A quantum dot of 24 unit cubes in three layers

Layer 1:
· A B ·
C D E F
G H I J

Layer 2:
· K L M
N O P Q
R S T U

Layer 3:
· · · ·
V · · ·
W · · X

Layers are stacked along z, with x to the right and y up the page. Bound the lowest eigenvalue λ of the continuum −∇² in the union of A to X, with ψ = 0 on its surface. How much does λ rise when one cube is removed?

Bounds, including those on each rise, are rounded outwards (lower ones down, upper ones up). Gaps and rises come from the printed bounds.

Enlarging the dot lowers λ, so the enclosing 4×3×3 box gives λ ≥ π²(1/16 + 1/9 + 1/9) ≥ 2.810. The ball of the same volume 24, with a radius just under 1.7895, lies lower too (Faber–Krahn), so λ ≥ π²/1.7895² ≥ 3.082. Along a wall-to-wall chord of length ℓ, the kinetic energy is at least π²/ℓ² per unit probability. Summed over the axis-parallel chords through a point, 1/ℓ² is 1/16 + 1/9 + 1/9 = 41/144 in U; 1/16 + 1/9 + 1/4 = 61/144 in C, D, E, G, H, I, J, N, O, P, Q, R, S and T; 1/9 + 1/9 + 1/4 = 17/36 in K and L; 1/16 + 1/4 + 1/4 = 9/16 in F; 1/9 + 1/4 + 1/4 = 11/18 in A and B; 1/9 + 1/9 + 1 = 11/9 in M; and no less in V, W and X. So λ ≥ 41π²/144 ≥ 2.810.

A plane section, which costs at least its own lowest level (certified separately), can replace two of the chords. Each cube then pays for its section and for the chord normal to it.

normal | sections and their lower bounds | a cheapest cube | λ ≥
x | ADHKOS, BEILPT, CGNRVW 3.56; FJMQUX 4.47 | C: 3.56 + π²/16 | 4.17
y | GHIJRSTUWX 3.01; CDEFNOPQV 3.04; ABKLM 4.69 | H: 3.01 + π²/9 | 4.10
z | KLMNOPQRSTU 1.94; ABCDEFGHIJ 2.28; VW 12.33; X 19.73 | N: 1.94 + π²/9 | 3.03

The inscribed 4×2×2 box CDEFGHIJNOPQRSTU gives λ ≤ 9π²/16 ≤ 5.552. A better trial state mixes the normalized ground states of three boxes, each extended by zero: u₁ on CDEFGHIJNOPQRSTU (4×2×2, level 5.552), u₂ on ABDEHIKLOPST (2×3×2, level 6.032) and u₃ on KLMOPQSTU (3×3×1, level 12.07). Where they overlap, (∫uᵢuⱼ, ∫∇uᵢ·∇uⱼ) is (0.687, 2.88) for u₁u₂; (0.433, 1.82) for u₁u₃; (0.486, 2.27) for u₂u₃. These are rounded to the safe side, and ψ = 10u₁ + 7u₂ + u₃ has ∫ψ² ≥ 261.644 and ∫|∇ψ|² ≤ 1334.218, so λ ≤ 5.100.

Hersch's method gives each shared face its own number p, and adds p∫ψ² over that face to the energy on one side and −p∫ψ² on the other, which changes nothing in total. Each cube then separates into intervals with these Robin coefficients at their ends (∞ at walls), and λ is at least the lowest cube's level. The table gives each interval's two coefficients and its ground state, with rounded constants and coordinates measured within the cube, and adds up the exact levels, each rounded down.

cube | x ends: ground state | y | z | level ≥
A | (∞, −0.13): sin(1.48x) | (−1.07, ∞): sinh(0.461(1−y)) | (∞, 0.03): sin(1.59z) | 2.20 − 0.22 + 2.52 = 4.50
B | (0.13, ∞): sin(1.65(1−x)) | (−1.03, ∞): sinh(0.301(1−y)) | (∞, −0.27): sin(1.38z) | 2.72 − 0.10 + 1.89 = 4.51
C | (∞, −1.34): sinh(1.05x) | (0.41, ∞): sin(1.80(1−y)) | (∞, −0.04): sin(1.54z) | −1.10 + 3.22 + 2.38 = 4.50
D | (1.34, −0.03): cos(0.931x − 0.96) | (0.42, 1.07): cos(1.12y − 0.36) | (∞, −0.04): sin(1.54z) | 0.86 + 1.25 + 2.38 = 4.49
E | (0.03, 1.21): cos(0.941x − 0.032) | (0.45, 1.03): cos(1.12y − 0.38) | (∞, −0.05): sin(1.54z) | 0.88 + 1.26 + 2.36 = 4.50
F | (−1.21, ∞): sinh(0.811(1−x)) | (0.56, ∞): sin(1.86(1−y)) | (∞, −0.35): sin(1.31z) | −0.66 + 3.47 + 1.71 = 4.52
G | (∞, −0.78): sin(0.795x) | (∞, −0.41): sin(1.26y) | (∞, −0.07): sin(1.52z) | 0.63 + 1.57 + 2.32 = 4.52
H | (0.78, −0.01): cos(0.775x − 0.79) | (∞, −0.42): sin(1.25y) | (∞, −0.05): sin(1.54z) | 0.60 + 1.55 + 2.36 = 4.51
I | (0.01, 0.75): cos(0.779x − 0.013) | (∞, −0.45): sin(1.22y) | (∞, −0.02): sin(1.56z) | 0.60 + 1.47 + 2.42 = 4.49
J | (−0.75, ∞): sin(0.845(1−x)) | (∞, −0.56): sin(1.10y) | (∞, 0.07): sin(1.61z) | 0.71 + 1.20 + 2.60 = 4.51
K | (∞, 0.01): sin(1.58x) | (−1.12, ∞): sinh(0.607(1−y)) | (−0.03, ∞): sin(1.55(1−z)) | 2.48 − 0.37 + 2.40 = 4.51
L | (−0.01, 1.86): sin(1.05(1−x) + 0.51) | (−0.85, ∞): sin(0.661(1−y)) | (0.27, ∞): sin(1.73(1−z)) | 1.09 + 0.43 + 2.97 = 4.49
M | (−1.86, ∞): sinh(1.75(1−x)) | (−1.66, ∞): sinh(1.50(1−y)) | (∞, ∞): sin(πz) | −3.07 − 2.27 + 9.86 = 4.52
N | (∞, −1.03): sinh(0.301x) | (0.37, ∞): sin(1.78(1−y)) | (0.04, 2.89): sin(1.21(1−z) + 0.40) | −0.10 + 3.15 + 1.45 = 4.50
O | (1.03, −0.06): cos(0.824x − 0.90) | (0.42, 1.12): cos(1.13y − 0.35) | (0.04, ∞): sin(1.60(1−z)) | 0.67 + 1.28 + 2.54 = 4.49
P | (0.06, 0.98): cos(0.897x − 0.067) | (0.45, 0.85): cos(1.07y − 0.40) | (0.05, ∞): sin(1.60(1−z)) | 0.80 + 1.14 + 2.56 = 4.50
Q | (−0.98, ∞): sin(0.244(1−x)) | (0.23, 1.66): cos(1.16y − 0.20) | (0.35, ∞): sin(1.77(1−z)) | 0.05 + 1.34 + 3.12 = 4.51
R | (∞, −0.49): sin(1.18x) | (∞, −0.37): sin(1.29y) | (0.07, 2.73): sin(1.21(1−z) + 0.42) | 1.38 + 1.66 + 1.46 = 4.50
S | (0.49, −0.02): cos(0.630x − 0.66) | (∞, −0.42): sin(1.25y) | (0.05, ∞): sin(1.60(1−z)) | 0.39 + 1.55 + 2.56 = 4.50
T | (0.02, 0.62): cos(0.731x − 0.027) | (∞, −0.45): sin(1.22y) | (0.02, ∞): sin(1.58(1−z)) | 0.53 + 1.47 + 2.50 = 4.50
U | (−0.62, ∞): sin(1.03(1−x)) | (∞, −0.23): sin(1.41y) | (−0.07, 3.9): sin(1.21(1−z) + 0.30) | 1.05 + 1.98 + 1.46 = 4.49
V | (∞, ∞): sin(πx) | (0.22, ∞): sin(1.70(1−y)) | (−2.89, ∞): sinh(2.87(1−z)) | 9.86 + 2.88 − 8.25 = 4.49
W | (∞, ∞): sin(πx) | (∞, −0.22): sin(1.42y) | (−2.73, ∞): sinh(2.71(1−z)) | 9.86 + 2.00 − 7.33 = 4.53
X | (∞, ∞): sin(πx) | (∞, ∞): sin(πy) | (−3.9, ∞): sinh(3.90(1−z)) | 9.86 + 9.86 − 15.19 = 4.53

Hence λ ≥ 4.49, set by D, I, L, O, U and V, which beats the planes' 4.17. Subdividing tightens this. Each row below uses the optimal p on its grid for the lower bound, and Rayleigh–Ritz with piecewise triquadratic functions for the upper one. Graded parts grow as 1:3:5 from both ends.

parts per side | numbers p | functions | lower | upper | gap/upper | time
1 | 42 | 93 | 4.51 | 4.73 | 4.7% | 20 ms
2 equal | 456 | 1099 | 4.57 | 4.69 | 2.6% | 90 ms
4 equal | 4128 | 10455 | 4.621 | 4.672 | 1.1% | 1.7 s
4 graded | 4128 | 10455 | 4.633 | 4.669 | 0.77% | 2.0 s
6 graded | 14472 | 37283 | 4.648 | 4.666 | 0.39% | 24 s

Removing a cube can only raise λ. The same method encloses the new level, here for seven of the cubes, favouring the well-occupied ones, beside the (uncertified) probability that each held before. Rises are measured from [4.648, 4.666].

removed | probability | lower | upper | rise
B | 2.3% | 5.112 | 5.160 | 9.5% to 12%
D | 13% | 6.26 | 6.38 | 34% to 38%
E | 13% | 6.35 | 6.47 | 36% to 40%
H | 5.9% | 5.52 | 5.64 | 18% to 22%
I | 6.1% | 5.59 | 5.71 | 19% to 23%
O | 13% | 6.28 | 6.40 | 34% to 38%
P | 14% | 6.37 | 6.48 | 36% to 40%